Weighted clusters for the spin-1 Heisenberg model on the body-centred tetragonal lattice, J = (0.8, 1)

Spins 1 sit on the infinite body-centred tetragonal lattice (square layers, each over the squares' centres of the last). Its 3D cell has one site (A), and A(0,0,1) is A shifted by (0,0,1) cells. Each cell's six bonds form two symmetry classes:
class 1, J₁ = 0.8: A–A(0,0,1), A–A(1,−1,0) (in a layer, making sheets)
class 2, J₂ = 1: A–A(1,0,0), A–A(0,1,0), A–A(1,0,1), A–A(0,1,1) (between layers, making a connected net)
H = Σ J Sᵢ·Sⱼ counts each bond once, with ħ = 1. Bound the ground-state energy per site, e.

Bounds are rounded outwards (lower ones down, upper ones up), and a tiny safety margin can shift even round values. Unless stated otherwise, gaps and percentages come from the printed numbers.

Let c₁, c₂ be the means of ⟨S·S⟩ over each class. Then e = 1.6 c₁ + 4c₂. Adding angular momenta shows 8c₂ ≥ −9 on an eight-arm star and 2c₁ + 4c₂ ≥ −4 on a tetrahedron (A, A(1,0,0), A(0,1,0), A(0,0,−1)). Multiplying by 0.1 and 0.8 and summing gives e ≥ −4.1000.

Any state bounds e from above. These repeat a unit along the given cell vectors, perhaps with commuting or disjoint gates on top, so that interval arithmetic can evaluate them on the infinite lattice.
optimized unit | repeated by | e ≤
two unentangled spins | (1,1,1) (1,−1,0) (0,0,1) | −2.4 + 10⁻⁶
two spins with 12 commuting gates exp(−iθSᶻSᶻ), one a bond, in local axes | (1,1,1) (1,−1,0) (0,0,1) | −2.7227
one 4-site cluster | (1,1,2) (1,1,0) (1,−1,0) | −2.5084
one 4-site cluster joined by one 3-site gate | (1,1,2) (1,1,0) (1,−1,0) | −2.5573

For Anderson's cluster bound, spread one cell's total couplings, 1.6 for c₁ and 4 for c₂, over the matching terms in a cluster, to make an operator W. Averaged over its symmetry copies, ⟨W⟩ = e in the ground state, so e ≥ λ for its lowest eigenvalue λ. The weights can be tuned, and other terms added with weights that cancel over equivalent places, since neither changes that average. These are six of 42 clusters tried with tuned weights, each the best trade-off of bound and simplicity in its size range, except III, picked as a weaker contrast:
I, a tetrahedron: A, A(1,0,0), A(0,1,0), A(0,0,−1)
II, a tetrahedron with one of its 24 neighbours: A, A(1,0,0), A(0,1,0), A(0,0,−1), A(1,1,0)
III, a class-1 square with two of its 26 neighbours: A, A(0,0,1), A(1,−1,1), A(1,−1,0), A(0,−1,0), A(1,0,1)
IV, a class-1 bond with five of its 18 neighbours: A, A(0,0,1), A(0,0,−1), A(−1,0,0), A(0,−1,0), A(1,0,1), A(0,1,1)
V, a class-1 bond with six of its 18 neighbours: A, A(0,0,1), A(0,0,−1), A(0,0,2), A(−1,0,0), A(0,−1,0), A(1,0,1), A(0,1,1)
VI, a tetrahedron with six of its 24 neighbours: A, A(1,0,0), A(0,1,0), A(0,0,−1), A(1,1,0), A(1,0,−1), A(0,1,−1), A(1,1,1), A(1,−1,−1), A(−1,1,−1)

The table has certified lower bounds on e, with the number of free weights in brackets. The gap is from a row's best bound to the best trial state's energy, relative to that energy's magnitude, 2.7227.
cluster | sites | bonds by class | equal weights | tuned weights | added pair terms | added four-site terms | gap | seconds
I | 4 | 2+4 | −4.4001 | none free | none free | none free | 62% | <0.1
II | 5 | 2+6 | −4.0001 | −3.7334 (3) | −3.7334 (6) | none free | 37% | 0.2
III | 6 | 4+8 | −4.2001 | none free | none free | none free | 54% | 0.2
IV | 7 | 4+8 | −4.1748 | −3.4001 (3) | −3.4001 (6) | −3.4001 (9) | 25% | 0.4
V | 8 | 5+8 | −4.6144 | −3.4001 (2) | −3.4001 (4) | none free | 25% | 0.7
VI | 10 | 8+16 | −3.4650 | −3.2400 (12) | −3.1763 (38) | not run | 17% | 37
On VI, tuned weights close 30% of the gap from −3.4650 and added pair terms 8.6%. The 5 sites of II beat the 6 of III by 0.4667.

Number the sites of VI from 1 to 10. Each row's terms share its weight evenly.
for | terms | equal weight | mean in a ground state of that W | tuned weight
c₁ | 1–4 | 0.2 | 0.552 | 0.34
c₁ | 2–3 | 0.2 | 0.898 | 0.59
c₁ | 2–6, 3–7 | 0.4 | 0.744 | 0.08
c₁ | 4–9, 4–10 | 0.4 | 0.705 | 0.18
c₁ | 5–8 | 0.2 | 0.717 | 0.41
c₁ | 6–7 | 0.2 | 0.554 | 0
c₂ | 1–2, 1–3 | 0.5 | −1.179 | 0.82
c₂ | 2–4, 3–4 | 0.5 | −0.927 | 0.83
c₂ | 2–5, 3–5 | 0.5 | −1.012 | 0.86
c₂ | 2–8, 3–8 | 0.5 | −1.204 | 0.85
c₂ | 2–9, 3–10 | 0.5 | −1.116 | 0.56
c₂ | 4–6, 4–7 | 0.5 | −1.236 | 0.02
c₂ | 5–6, 5–7 | 0.5 | −1.158 | 0.02
c₂ | 6–9, 7–10 | 0.5 | −1.348 | 0.04
Equal weights let c₂ be −1.348 on 6–9 but −0.927 on the equivalent 2–4. Tuning gives these two terms the weights 0.020 and 0.42, and both means become −1.151 in a mixture of the tuned W's lowest states. For total Sᶻ = 1, 2, 3, 4, 5, W's lowest levels are −3.2415, −3.2415, −3.2415, −3.2393, −3.2258, and no other sector goes below the least of them. With these rounded weights, interval Cholesky factorization proves W ≥ −3.2416, so e ≥ −3.2416. The table's −3.2400 comes from a separate certificate, with the weights tuned to seven decimals.

That optimum still tells apart operators that the lattice makes equivalent. Added terms equalize the sets (a), (b) and (c) in turn, each the best of up to four tried, using nine of the 26 further free weights.
set | added terms | mean just before its turn | weight
(a) | S·S on 1–6, 1–7 | −0.876 | −0.084
(a) | S·S on 2–10, 3–9 | −0.645 | 0.281
(a) | S·S on 6–8, 7–8 | −0.828 | −0.131
(a) | S·S on 6–10, 7–9 | −0.957 | −0.066
(b) | S·S on 1–9, 1–10 | 0.872 | 0.281
(b) | S·S on 2–7, 3–6 | 0.677 | −0.281
(c) | (S·S)² on 1–4 | 1.024 | −0.004
(c) | (S·S)² on 2–3 | 1.086 | 0.046
(c) | (S·S)² on 2–6, 3–7 | 1.022 | −0.062
(c) | (S·S)² on 4–9, 4–10 | 1.032 | −0.007
(c) | (S·S)² on 5–8 | 1.084 | 0.027
(c) | (S·S)² on 6–7 | 1.009 | 0
The 14 earlier weights are now 0.252, 0.98, −0.177, 0.226, 0.301, 0.018, 0.916, 0.81, 0.86, 0.902, 0.553, −0.038, 0.002, −0.005. With this rounding, W ≥ −3.1780, so e ≥ −3.1780, a gain of 0.0636. With unrounded weights, the three steps bring 34%, 61% and 5% of the gain. The table's −3.1763 comes from a separate certificate, with all 38 free weights tuned to seven decimals.

The best lower bound is the table's entry for VI with added pair terms, whose certificate isn't printed. So −3.1763 ≤ e ≤ −2.7227, which is 0.3227 to 0.7763 below the unentangled state's −2.4.
uncertified mean | optimum of cluster VI | best trial state | difference × coefficient in e
c₁ | 0.7858 | 0.9490 | 0.2611
c₂ | −1.1084 | −1.0603 | 0.1924
The last column adds up to 0.4535, which differs from cluster VI's gap of 0.4536 owing to rounding.

Retuning cluster IV, without added terms, at other values of J₁ gives these bounds, beside its uncertified means:
J₁ | e ≥ | c₁ | c₂
0.2 | −4.6001 | 1.00 | −1.25
0.4 | −4.2001 | 1.00 | −1.25
0.6 | −3.8001 | 1.00 | −1.25
1 | −3.5371 | −0.85 | −0.46
1.2 | −3.9549 | −1.19 | −0.27
1.6 | −5.0158 | −1.42 | −0.12
Used as a trial state at another J₁, the original ground state has energy e + (2c₁)(J₁ − 0.8), which can't be below that row's bound. Since e ≤ −2.7227, J₁ = 1.6 gives c₁ ≥ (−5.0158 + 2.7227)/1.6 ≥ −1.434.